Two electrons in an elliptic quantum dot

Two electrons in a trap with frequencies 1 and 2.5 have the relative Hamiltonian H = p² + ¼[x² + 6.25y²] + λ/r on ℝ², in oscillator units, with λ = 6. E₁ ≤ E₂ ≤ … are its triplet levels that are odd in x and even in y.

Bounds, including ρ, are rounded outwards (lower ones down, upper ones up). Gaps come from the printed numbers.

At λ = 0, the levels (i + ½) + 2.5(j + ½), with i odd and j even, begin with 2.75 at (1, 0), 4.75 at (3, 0), 6.75 at (5, 0), 7.75 at (1, 2), 8.75 at (7, 0) and 9.75 at (3, 2). The tangent 6/r ≥ 9/2.52 − 3r²/2.52³ takes 0.7499 off each squared trap frequency, leaving modes 0.5001 and 2.3452. So E₁ ≥ 5.494 from 3.5714 + 1.5 × 0.5001 + 0.5 × 2.3452 and E₂ ≥ 6.494 from 3.5714 + 3.5 × 0.5001 + 0.5 × 2.3452.

Trial functions are rᵏ cos lθ exp(−0.4r²), with θ the angle from the x axis and |l| ≤ k ≤ D. H sends rᵏ to (l² − k²)rᵏ⁻² + λrᵏ⁻¹ + (1.6k + 1.6)rᵏ + (0.9225 − 1.3125 cos²θ)rᵏ⁺², and between l = 1, 3 and 5, cos²θ has diagonal 3/4, 1/2, 1/2 and couplings 1/4 and 1/4.

Levels rise with λ, and if Eₙ₊₁ ≥ ρ, a state with mean η < ρ and variance σ² proves Eₙ ≥ η − σ²/(ρ − η). So start from E₆ ≥ 9.75, and raise λ while the Ritz value of E₅ (D = 28) stays under that.
λ | Ritz values just below η | η − σ²/(ρ − η) | from here on
2.2 | 4.11, 5.92, 7.79, 8.86 | 9.7028 − (9.9×10⁻⁸)/(9.75 − 9.7028) | E₅ ≥ 9.702
3.9 | 4.99, 6.75, 8.55 | 9.6445 − (3.1×10⁻⁹)/(9.702 − 9.6445) | E₄ ≥ 9.644

At λ = 6, take ρ = 9.644. On the lowest three Ritz vectors, each negative eigenvalue μ of H − ρ against (H − ρ)² gives one of Lehmann's lower bounds ρ + 1/μ, from E₃ down. E₁'s gap is relative to its Coulomb shift 3.21.
D | functions | E₃ | E₂ | E₁ | σ² for E₁ | gap | time
4 | 6 | [6.38, 11.48] | [3.97, 8.72] | ≤ 6.160 | 1.0 | – | 7 ms
6 | 12 | [7.36, 10.36] | [5.89, 7.97] | ≤ 5.992 | 0.28 | – | 9 ms
8 | 20 | [7.65, 9.75] | [5.95, 7.75] | ≤ 5.962 | 0.053 | – | 10 ms
12 | 42 | [8.34, 9.45] | [7.654, 7.683] | [5.95688, 5.95721] | 0.00091 | 0.010% | 20 ms
16 | 72 | [9.397, 9.432] | [7.68058, 7.68081] | [5.9571520, 5.9571546] | 9.2×10⁻⁶ | 8.1×10⁻⁵% | 40 ms
24 | 156 | [9.4313194, 9.4313271] | [7.680782628, 7.680782651] | [5.957154229, 5.957154230] | 4.5×10⁻¹⁰ | 3.1×10⁻⁸% | 0.11 s
For E₁ alone, ρ = 6.494 would have served too. E₁'s trial state has weights 0.7697, 0.1972, 0.0294, 0.0033, 0.0003 in l = 1, 3, 5, 7, 9, and under 0.0001 in each other l.